Glauber dynamics of the hard-core gas on the triangular lattice

Every site of the triangular lattice (each site has 6 neighbours) has a particle (●) or none (○). A configuration's weight has a factor 0 per bond with both ends occupied and 1/4 per particle. At rate 1 each site is redrawn given the rest. Bound the generator's least nonzero decay rate Δ, for all large periodic systems whose sides are multiples of 6 cells.

All bounds and ranges are rounded outwards (lower limits down, upper ones up). The percentage width comes from the printed bounds.

Dobrushin's bound. A one-site difference between two coupled copies heals at rate 1. It spreads to a neighbour no faster than its influence, the total variation by which it changes that neighbour's law. So Δ ≥ 1 − Σ influence. Throughout, outside neighbours are treated as independent, even if shared or adjacent, which only adds cases. A site's law, as one neighbour (the partner) changes, with one row for each value of its odds:
other neighbours | odds ●:○ without the partner | P(●) if the partner is ●, ○ | influence
●●●●● | 0:1 | 0, 0 | 0
○○○○○ | 1:4 | 0, 1/5 | 1/5
Here 1 − (6·1/5) is −1/5, so it fails.

Pairs. Minus the generator is a sum H of projectors hₓ = 1 − (conditional average over site x), which commute unless adjacent, so H² ≥ H + Σ{h,h′} over bonds. Also {h,h′} ≥ −c(h + h′), with c the two sites' maximal correlation given the rest. The largest distinct values:
their odds without each other | joint weights | c²
1:4, 1:4 | [[0,1], [1,4]] | 1²/(1·5·1·5) = 1/25
So the largest c equals the largest influence, and this gains nothing on Dobrushin.

Clusters. A semidefinite program shares the products in H² among the bonds and the connected sets of k sites, so that each set's Σb{h,h′} + Σah is ≥ 0 for every boundary. Then Δ ≥ 1 − Σa, summed over the sets that contain a site.
k | shapes | boundary cases | Δ ≥ (each a constant) | Δ ≥ (each a depends on the neighbours) | unknowns in the latter | seconds
2 | 1 | 2 | fails (≈ −0.20) | fails (≈ −0.20) | 1 | 0.01
3 | 2 | 10 | 0.399 | 0.399 | 7 | 0.02
4 | 4 | 37 | 0.442 | 0.442 | 23 | 0.08
5 | 8 | 162 | 0.470 | 0.470 | 77 | 0.4
Without the positive products of non-neighbours, k = 5 gives 0.408.

Upper bound. Δ ≤ ⟨H²⟩/⟨H⟩ for any test function. Take Σεₓuₓ, with u = 1, 0 on ●, ○ and ε having phases in multiples of π/3 whose differences have mean cosine −1/2 (averaging over the pattern's symmetric images gives every such bond that mean). With dₓ = hₓuₓ, the ratio is 1 + 2Σ_bonds Re(ε*ε′)⟨dd′⟩/Σ_sites |ε|²⟨d²⟩. Each average lies between its extremes over all boundary conditions of a surrounding patch:
patch | ⟨d²⟩ | ⟨dd′⟩ | Δ ≤
10 sites (0.02 s) | 0.059 to 0.161 | 0.0073 to 0.0267 | 0.864
14 sites (0.04 s) | 0.059 to 0.145 | 0.0073 to 0.0241 | 0.849
20 sites (0.5 s) | 0.0598 to 0.0859 | 0.0073 to 0.0174 | 0.746
Per cell, the last is 1 + (−3·0.0073)/(0.0859). So 0.470 ≤ Δ ≤ 0.746, a width of 37% of the upper bound.